Positive kernels for the spin-1 chain with XX couplings 1/r⁴

Each site n ∈ ℤ has a spin Sₙ of length 1 (ħ = 1), and

H = Σₙ Σᵣ J(r) (SˣₙSˣₙ₊ᵣ + SʸₙSʸₙ₊ᵣ),

with J(r) = 1/r⁴ for every r ≥ 1. Bound the ground-state energy per site, e, with no cut-off on the range.

Bounds are rounded outwards (lower ones down, upper ones up), and each term of a lower bound is rounded down. Gaps and percentages come from the printed numbers.

For a block of ℓ adjacent spins with total spin T, let Q(ℓ) = (Tˣ)² + (Tʸ)² ≥ 0. Summed over positions, it holds each pair at distance r < ℓ with weight 2(ℓ − r), and each [(Sˣₙ)² + (Sʸₙ)²] with weight ℓ. Since J = 1, 1/16, 1/81, 1/256, 1/625, 1/1296, … is convex, the numbers a(ℓ) = [J(ℓ − 1) − 2J(ℓ) + J(ℓ + 1)]/2 are positive: a(4) ≈ 0.00307, a(5) ≈ 0.000739, a(6) ≈ 0.000237, a(7) ≈ 0.0000914, …. Per site, the sum of a(ℓ)Q(ℓ) over ℓ ≥ 4 is ½G(0) [(Sˣₙ)² + (Sʸₙ)²] + Σᵣ G(r) [SˣₙSˣₙ₊ᵣ + SʸₙSʸₙ₊ᵣ], where G equals J for r ≥ 3 and continues inwards along a straight line, G(2) = 431/20736, G(1) = 101/3456 and G(0) = 781/20736. G is called a positive kernel because this operator is nonnegative.

Taking that operator out of H leaves J − G = 3355/3456 at r = 1 and 865/20736 at r = 2, and the self-energy −(781/41472) [(Sˣₙ)² + (Sʸₙ)²]. This is the sum of the translates of

K = (3355/6912) (Sˣ₁Sˣ₂ + Sʸ₁Sʸ₂ + Sˣ₂Sˣ₃ + Sʸ₂Sʸ₃) + (865/20736) (Sˣ₁Sˣ₃ + Sʸ₁Sʸ₃) − (781/124416) [(Sˣ₁)² + (Sʸ₁)² + (Sˣ₂)² + (Sʸ₂)² + (Sˣ₃)² + (Sʸ₃)²],

and so at least K's lowest level per site. The sectors of K begin at −1.1699 for total Sᶻ = 0 (7 states), −1.076 for ±1 (6), −0.691 for ±2 (3) and −781/41472 ≈ −0.019 for ±3 (1). So e ≥ −1.1699.

A matrix-product state of bond dimension 24, with blocks of over 49 spins bounded piecewise by Cauchy–Schwarz, gives e ≤ −1.066. It has ⟨Q(4)⟩ = 1.36, ⟨Q(5)⟩ = 2.34, ⟨Q(6)⟩ = 1.89, ⟨Q(7)⟩ = 2.80 and ⟨Q(12)⟩ = 3.42. Its Σ a(ℓ)⟨Q(ℓ)⟩ over 4 ≤ ℓ ≤ 49 is 0.0069, which is 7% of the gap from −1.066 down to −1.1699.

Using only blocks with ℓ ≥ 6 gives G(0), …, G(4) ≈ 0.00574, 0.00491, 0.00409, 0.00326, 0.00243, so J − G ≈ 0.9951, 0.0584, 0.0091, 0.0015. Sharing each remaining term unevenly among its copies on five spins gives

K = 0.18 (Sˣ₁Sˣ₂ + Sʸ₁Sʸ₂) + 0.32 (Sˣ₂Sˣ₃ + Sʸ₂Sʸ₃) + 0.3151 (Sˣ₃Sˣ₄ + Sʸ₃Sʸ₄) + 0.18 (Sˣ₄Sˣ₅ + Sʸ₄Sʸ₅) + 0.04 (Sˣ₁Sˣ₃ + Sʸ₁Sʸ₃) − 0.0216 (Sˣ₂Sˣ₄ + Sʸ₂Sʸ₄) + 0.04 (Sˣ₃Sˣ₅ + Sʸ₃Sʸ₅) + 0.0091 (Sˣ₂Sˣ₅ + Sʸ₂Sʸ₅) + 0.0015 (Sˣ₁Sˣ₅ + Sʸ₁Sʸ₅) + 0.04 [(Sˣ₁)² + (Sʸ₁)²] − 0.04 [(Sˣ₂)² + (Sʸ₂)²] − 0.00145 [(Sˣ₃)² + (Sʸ₃)²] − 0.04145 [(Sˣ₄)² + (Sʸ₄)²] + 0.04 [(Sˣ₅)² + (Sʸ₅)²].

The lowest sectors of K begin at −1.09965 for total Sᶻ = 0, −1.082 for ±1, −1.007 for ±2 and −0.830 for ±3. So e ≥ −1.0997 − 0.0002 (rounding of the couplings) = −1.0999.

Below, couplings that fit in a cluster are bounded by minimizing over density matrices with equal left and right marginals. The longer ones are each set to their least value, about −1.414 J(r), or absorbed in a kernel that equals J at those distances. It is the straight line, or an optimized one that may hold any squares of weighted sums of 25 adjacent spins. A gap is the distance to −1.066 as a fraction of |e| ≈ 1.066.

spins | ΣJ beyond the cluster | bond by bond | gap | straight line | gap | optimized | gap | its time
3 | 0.020 | −1.168 | 9.6% | −1.159 | 8.7% | −1.155 | 8.3% | 0.1 s
4 | 0.0075 | −1.133 | 6.3% | −1.122 | 5.3% | −1.121 | 5.2% | 0.2 s
5 | 0.0036 | −1.102 | 3.4% | −1.0993 | 3.1% | −1.099 | 3.1% | 0.5 s

Altogether −1.099 ≤ e ≤ −1.066. The lower bound comes from the table's optimized entry for five spins, by a separate certificate that is not printed. On five spins the treatment of the far bonds hardly matters. The kernels there, and the uncertified means of SˣₙSˣₙ₊ᵣ + SʸₙSʸₙ₊ᵣ, are:

r | J | straight-line G | optimized G | mean with the optimized G | in the trial state
0 | – | 0.0057 | 0.0030 | – | –
1 | 1.0 | 0.0049 | 0.0015 | −1.151 | −1.116
2 | 0.063 | 0.0041 | 0.0009 | 0.987 | 0.909
3 | 0.012 | 0.0033 | 0.0008 | −0.987 | −0.820
4 | 0.0039 | 0.0024 | 0.0009 | 1.151 | 0.761